Certified correlations of the spin-(½, ½, ½, 1) Heisenberg chain with bond pattern J, J, J′, J′

Each cell n ∈ ℤ has spins aₙ, bₙ, cₙ and dₙ of lengths ½, ½, ½ and 1 (ħ = 1), and

H = Σₙ [aₙ·bₙ + bₙ·cₙ + 0.25 (cₙ·dₙ + dₙ·aₙ₊₁)].

Bound the mean of O = cₙ·aₙ₊₁, averaged over n, in every ground state, and then other correlations.

Bounds, including those on probabilities, are rounded outwards (lower ones down, upper ones up). Widths and probabilities come from the printed bounds.

The spectrum of O runs from −0.75 to 0.25. A matrix-product state of bond dimension χ = 48 has energy at most U = −1.276 per cell. A ground state of H is a trial state for H + tΣₙO, so if that operator's energy is at least L(t), then t⟨O⟩ ≥ L(t) − U.

For t = 0.25, that operator is the sum of the translates of

K = a₂·b₂ + b₂·c₂ + 0.072 c₁·d₁ + 0.178 c₂·d₂ + 0.25 d₁·a₂ + 0.25 c₁·a₂.

The lowest sectors of K begin at −1.168 for total spin 0, −1.2608 for 1 and −1.2606 for 2. So ⟨O⟩ ≥ (−1.261 + 1.276)/0.25 ≥ 0.060.

For t = −0.5, take

K = a₂·b₂ + 0.1 b₁·c₁ + 0.9 b₂·c₂ + 0.25 c₂·d₂ + 0.25 d₁·a₂ − 0.5 c₁·a₂.

The lowest sectors of K begin at −1.319 for total spin ½, −1.3753 for 3/2 and −1.225 for 5/2. So ⟨O⟩ ≤ (−1.376 + 1.276)/(−0.5) ≤ 0.200.

Averaged over translations, any state's density matrix on the consecutive sites d₁, a₂, b₂, c₂, d₂, a₃, b₃, c₃, d₃ (written d₁…d₃) has equal marginals on its first and last five spins. Minimizing the energy over all such matrices, at round values of t picked with hindsight from the optimization below, gives:

t | L(t) | ⟨O⟩
−0.5 | −1.358 | ≤ 0.164
−0.2 | −1.3085 | ≤ 0.163
−0.1 | −1.2937 | ≤ 0.177
0.1 | −1.2672 | ≥ 0.088
0.2 | −1.2563 | ≥ 0.098
0.5 | −1.247 | ≥ 0.058

With t optimized for each side, and shown rounded, the interval closes as follows. A longer cluster gave a lower L(0) and is left out. Each row rests on separate certificates, which are not printed. Widths are fractions of the operator's spectral range.

best cluster tried of each length, by L(0) | L(0) | best t (lower, upper) | ⟨O⟩ | width | time
c₁…d₂ | −1.2847 | 0.169, −0.568 | 0.071 to 0.218 | 15% | 0.2 s
b₁…d₂ | −1.2837 | 0.169, −0.42 | 0.071 to 0.186 | 12% | 0.2 s
a₁…d₂ | −1.2824 | 0.21, −0.41 | 0.092 to 0.181 | 8.9% | 0.4 s
d₁…d₃ | −1.2798 | 0.199, −0.30 | 0.098 to 0.161 | 6.3% | 1 s

Without any U, d₁…d₃ allows −0.75 to 0.25; with U = −0.74999 (χ = 1), −0.592 to 0.25; with U = −1.245 (χ = 2), 0.004 to 0.208; with U = −1.27531 (χ = 4), 0.095 to 0.163.

The same method bounds other means. The last two columns, from the density matrix that gives L(0) and from the trial state, are uncertified.

operator | spectral range | proved on d₁…d₃ | width | at L(0) | trial state
aₙ·bₙ | 1 | −0.534 to −0.432 | 10% | −0.484 | −0.484
cₙ·dₙ | 1.5 | −0.709 to −0.523 | 12% | −0.622 | −0.614
aₙ·cₙ | 1 | 0.214 to 0.244 | 3.0% | 0.232 | 0.231
bₙ·dₙ | 1.5 | 0.270 to 0.374 | 6.9% | 0.326 | 0.319
cₙ·aₙ₊₁ | 1 | 0.098 to 0.161 | 6.3% | 0.133 | 0.127
aₙ·dₙ | 1.5 | −0.514 to −0.333 | 12% | −0.427 | −0.417
bₙ·aₙ₊₁ | 1 | −0.133 to −0.047 | 8.6% | −0.089 | −0.082
aₙ·aₙ₊₁ | 1 | 0.061 to 0.144 | 8.3% | 0.106 | 0.098
bₙ·bₙ₊₁ | 1 | 0.021 to 0.098 | 7.7% | 0.060 | 0.053

These averages over n have consequences. The spins aₙ and bₙ are entangled for at least some n, as −0.432 < −0.25, the limit for separable states, and form a singlet with mean probability 68.2 to 78.4%. The spins cₙ and dₙ are entangled for at least some n, as −0.523 < −0.5.